Effective mass along ∇y from the ground state's density, in a rectangular lattice with plane group p2mm

In the infinite continuum, H = −∇² + (∇²√ρ)/√ρ has ground state √ρ, where

ρ = 1 − 0.6 C₁ − 0.3 C₂
C₁ = cos x
C₂ = cos x cos y

The coordinates are the phases of the reciprocal basis vectors, in which ∇² = ∂x² + 0.5∂y². For small k along ∇y the lowest band is φ|k|². Bound φ = m/m*, which is also a mean-field condensate's superfluid fraction at this density.

Bounds are rounded outwards (lower ones down, upper ones up). Percentages come from the printed numbers.

For periodic u, the state √ρ exp(iκ(y + u)) has energy κ²J, where J = ⟨ρ|∇(y + u)|²⟩ is a mean over the cell. The best u is exact to order κ², so φ = min J/0.5. Term by term, 0.1 ≤ ρ ≤ 1.9, so φ ≥ 0.1. By Cauchy–Schwarz, any conserved current also gives a lower bound. A uniform one gives φ ≥ 1/⟨1/ρ⟩ ≥ 0.69, and straight streamlines (Leggett) the mean of each line's harmonic mean, φ ≥ 0.96. At fixed y, ρ averages to 1, so no u(y) improves on φ ≤ 1.

Any u has a residual r = ∇·ρ∇(y + u), and correcting it would lower J by exactly ⟨r (−∇·ρ∇)⁻¹ r⟩. Replacing ρ there by its extremes puts the minimum between J − R/0.1 and J − R/1.9, where R = ⟨r (−∇²)⁻¹ r⟩. These five waves are needed, with −∇²f = tf:

wave | t | mean square
f₁ = cos x sin y | 1.5 | 1/4
f₂ = sin y | 0.5 | 1/2
f₃ = sin 2y | 2 | 1/2
f₄ = cos 2x sin y | 4.5 | 1/4
f₅ = cos 2x sin 2y | 6 | 1/4

∇y·∇C₁ = 0 and ∇y·∇C₂ = −0.5 f₁. So u = 0 has r = 0.15 f₁ and R = 0.15²×(1/4)/1.5 ≈ 0.003750, giving 0.9250 ≤ φ ≤ 0.9961, which gains nothing from below. Next vary u in f₁.

−∇·(C₁∇f₁) = (1/4) f₂ + (5/4) f₄
−∇·(C₂∇f₁) = (1/4) f₃ + (3/4) f₅

With coefficient c₁, J = 0.5 − 0.075 c₁ + 0.375 c₁². Near its minimum, u = 0.1 f₁ has J ≈ 0.4963 and
r = 0.015 f₂ + 0.0075 f₃ + 0.075 f₄ + 0.0225 f₅.
Then R ≈ 0.000573 (55% from f₄, 39% from f₂, 3.7% from f₅ and the rest from f₃), so 0.981 ≤ φ ≤ 0.992. The best u has the symmetry of ∇y·∇ρ, and all such waves up to a cutoff give:

symmetrized waves in u | J/0.5 ≤ | φ ≥ | φ ≤ | width/(1 − φ) | time
2 with t ≤ 1.5 | 0.9921 | 0.9841 | 0.9917 | 83% | 0.9 ms
6 with t ≤ 4.5 | 0.9912 | 0.9893 | 0.9911 | 20% | 0.6 ms
14 with t ≤ 12 | 0.99090 | 0.99060 | 0.99089 | 3.2% | 0.7 ms
32 with t ≤ 27 | 0.990851 | 0.990825 | 0.990849 | 0.26% | 0.9 ms
71 with t ≤ 61.5 | 0.9908456 | 0.9908439 | 0.9908456 | 0.019% | 1 ms
157 with t ≤ 139 | 0.99084528 | 0.99084525 | 0.99084528 | 0.00033% | 2 ms

So 1.00923930 ≤ m*/m ≤ 1.00923934. Second order in ρ − 1 gives 1 − 0.003750/0.5, which is provably too high, by about 18% of 1 − φ. Along ∇x, φ lies in [0.76545, 0.76546], so that direction is heavier.

Changing the modulation gives:

ρ | second order | certified φ
1 − 0.3 C₁ − 0.15 C₂ | 0.99813 | [0.99804, 0.99805]
1 − 0.3 C₂ | 0.99250 | [0.99242, 0.99243]
1 − 0.6 C₁ | 1 | 1